Ising model on the honeycomb lattice, with J₁, J₃ and J₅

The infinite honeycomb lattice consists of the integer points (x, y) with x − y not divisible by 3, with metric R² = x² + xy + y². Each site has a spin σ = ±1, and H = Σ J σᵢσⱼ, counting each pair once, with couplings labelled by symmetry class.

class | R² | example | pairs per site
1 | 1 | (1,0) to (0,1) | 3/2
3 | 4 | (−1,0) to (1,0) | 3/2
5 | 9 | (−2,0) to (1,0) | 3

Bound the ground-state energy per site, E₀, for (J₁, J₃, J₅) = (5, −1, 1), (−2, 1, 1), (−4, −1, 1) and (1, −1, 1).

With spatial averages C = ⟨σᵢσⱼ⟩, the energy per site is E = (3/2)J₁C₁ + (3/2)J₃C₃ + 3J₅C₅. An inequality that holds in every state of a small cluster can be averaged over all the cluster's symmetry images. That makes it a linear constraint on these moments in any configuration, periodic or not. Below, a, b, c, … are the values on a cluster's sites, in order, and brackets give the classes of their pairs. Each step adds a constraint that the last optimum violates, and minimizes E again. The steps were picked from a wider search, with the final certificate known.

For (5, −1, 1), E = (15/2)C₁ − (3/2)C₃ + 3C₅. Term by term, E ≥ −12 at the moments (C₁, C₃, C₅) = (−1, 1, −1).
On the equilateral triangle a (0,1), b (3,1), c (0,4) [all pairs in class 5], ⟨(a+b+c)²⟩ = 3 + 6C₅ ≥ 1, as the sum is odd, so L₁ = 1 + 3C₅ ≥ 0. It was −2 at the last optimum; now linear programming gives E ≥ −10 at (−1, 1, −1/3).
On the straight row a (−1,0), b (1,0), c (2,0) [bc in class 1; ab in 3; ac in 5], (b+c−a)² ≥ 1 gives L₂ = 1 + C₁ − C₃ − C₅ ≥ 0. It was −2/3; now E ≥ −9 at (−1, 1/3, −1/3).
On a (0,2), b (2,0), c (1,0), d (0,1) [bc, cd, da in 1; ab in 3], one of a = b, b ≠ c, c ≠ d, d ≠ a must fail. Their failure rates obey (1 − C₃)/2 + 3(1 + C₁)/2 ≥ 1, or L₃ = 2 + 3C₁ − C₃ ≥ 0. It was −4/3; now E ≥ −7 at (−1, −1, −1/3).
On the sites of L₂, (a+b+c)² ≥ 1 gives L₄ = 1 + C₁ + C₃ + C₅ ≥ 0. It was −4/3; now E ≥ −6 at (−2/3, 0, −1/3).
The certificate is E + 6 = (3/4)L₁ + (9/4)L₃ + (3/4)L₄, in which no term is negative. From above, a search of periodic cells suggests σ = −1 only where x − y ≡ 1, 4, 8, 11 mod 12 (8-site cell). Per cell 10 of 12, 6 of 12 and 16 of 24 pairs are antiparallel, which matches the optimum, so E₀ = −6.
Relative to the ordering energy (a uniformly random configuration’s energy minus this one’s), 6, the gap went 100%, 67%, 50%, 17%, 0, and dropping one constraint reopens it to 25% (L₁), 50% (L₃) or 17% (L₄). For general couplings the multipliers are (8J₅ − J₁ − 3J₃)/8 on L₁, (3J₁ − 3J₃)/8 on L₃ and (3J₁ + 9J₃)/8 on L₄. Varying J₃ alone, the proof holds for −5/3 ≤ J₃ ≤ 1. Below −5/3 the structure is beaten by σ = −1 only where x + y ≡ 0 mod 2 (4-site cell), with moments (−1/3, 1, −1/3). Above 1 it is beaten by σ = −1 only where x − y ≡ 1 mod 3 (2-site cell), with moments (−1, −1, 1).

For (−2, 1, 1), E = −3C₁ + (3/2)C₃ + 3C₅. With L₁ to L₄, E ≥ −11/2 at (1, −1, −1/3).
On the sites of L₂, (a+b−c)² ≥ 1 gives L₅ = 1 − C₁ + C₃ − C₅ ≥ 0. It was −2/3; now E ≥ −9/2 at (1, −1/3, −1/3).
On a (0,2), b (0,1), c (1,0), d (2,0) [ab, bc, cd in 1; da in 3], one of a = b, b = c, c = d, d ≠ a must fail. Their failure rates obey 3(1 − C₁)/2 + (1 + C₃)/2 ≥ 1, or L₆ = 2 − 3C₁ + C₃ ≥ 0. It was −4/3; now E ≥ −7/2 at (1/3, −1, −1/3).
The certificate is E + 7/2 = L₁ + L₆ + (1/2)(1 + C₃). Take σ = −1 only where x − y ≡ 1, 2 mod 6 (4-site cell). Per cell 2 of 6, 6 of 6 and 8 of 12 pairs are antiparallel, which matches the optimum, so E₀ = −7/2.
Relative to the ordering energy, 7/2, the gap went 57%, 29%, 0, and dropping one constraint reopens it to 50% (L₁) or 29% (L₆). As C₁ = 1/3 − (1/3)L₆ + (1/3)(1 + C₃), any configuration within ε of E₀ has 1/3 − (1/3)ε ≤ C₁ ≤ 1/3 + (2/3)ε.

For (−4, −1, 1), E = −6C₁ − (3/2)C₃ + 3C₅. With L₁ to L₆, E ≥ −17/2 at (1, 1, −1/3).
On the sites of L₂, (a−b+c)² ≥ 1 gives L₇ = 1 − C₁ − C₃ + C₅ ≥ 0. It was −4/3; now E ≥ −5 at (2/3, 0, −1/3).
The certificate is E + 5 = (1/8)L₁ + (9/8)L₆ + (21/8)L₇. Take σ = −1 only where x − y ≡ 1, 2, 4, 5 mod 12 (8-site cell). Per cell 2 of 12, 6 of 12 and 16 of 24 pairs are antiparallel, which matches the optimum, so E₀ = −5.
Relative to the ordering energy, 5, the gap went 70%, 0, and dropping one constraint reopens it to 5.0% (L₁), 30% (L₆) or 70% (L₇). For general couplings the multipliers are (J₁ + 3J₃ + 8J₅)/8 on L₁, (3J₃ − 3J₁)/8 on L₆ and (−3J₁ − 9J₃)/8 on L₇. Varying J₅ alone, the proof holds for J₅ ≥ 7/8. Below 7/8 the structure is beaten by σ = +1 everywhere, with moments (1, 1, 1).

For (1, −1, 1), E = (3/2)C₁ − (3/2)C₃ + 3C₅. With L₁ to L₇, E ≥ −3 at (−1/3, 1, −1/3).
The certificate is E + 3 = L₁ + (1/2)L₃ + (1 − C₃). Take σ = −1 only where x + y ≡ 0 mod 2 (4-site cell). Per cell 4 of 6, 0 of 6 and 8 of 12 pairs are antiparallel, which matches the optimum, so E₀ = −3.
Relative to the ordering energy, 3, dropping one constraint reopens the gap to 50% (L₁). Dropping just L₃ costs nothing. The simpler choice of σ = −1 only where x − y ≡ 1 mod 3 (2-site cell) has moments (−1, −1, 1), so the certificate's nonzero terms are L₁ = 4 and 1 − C₃ = 2, and it lies 4 + 2 = 6 above the lower bound.

The searches whose results were kept took 0.5 s.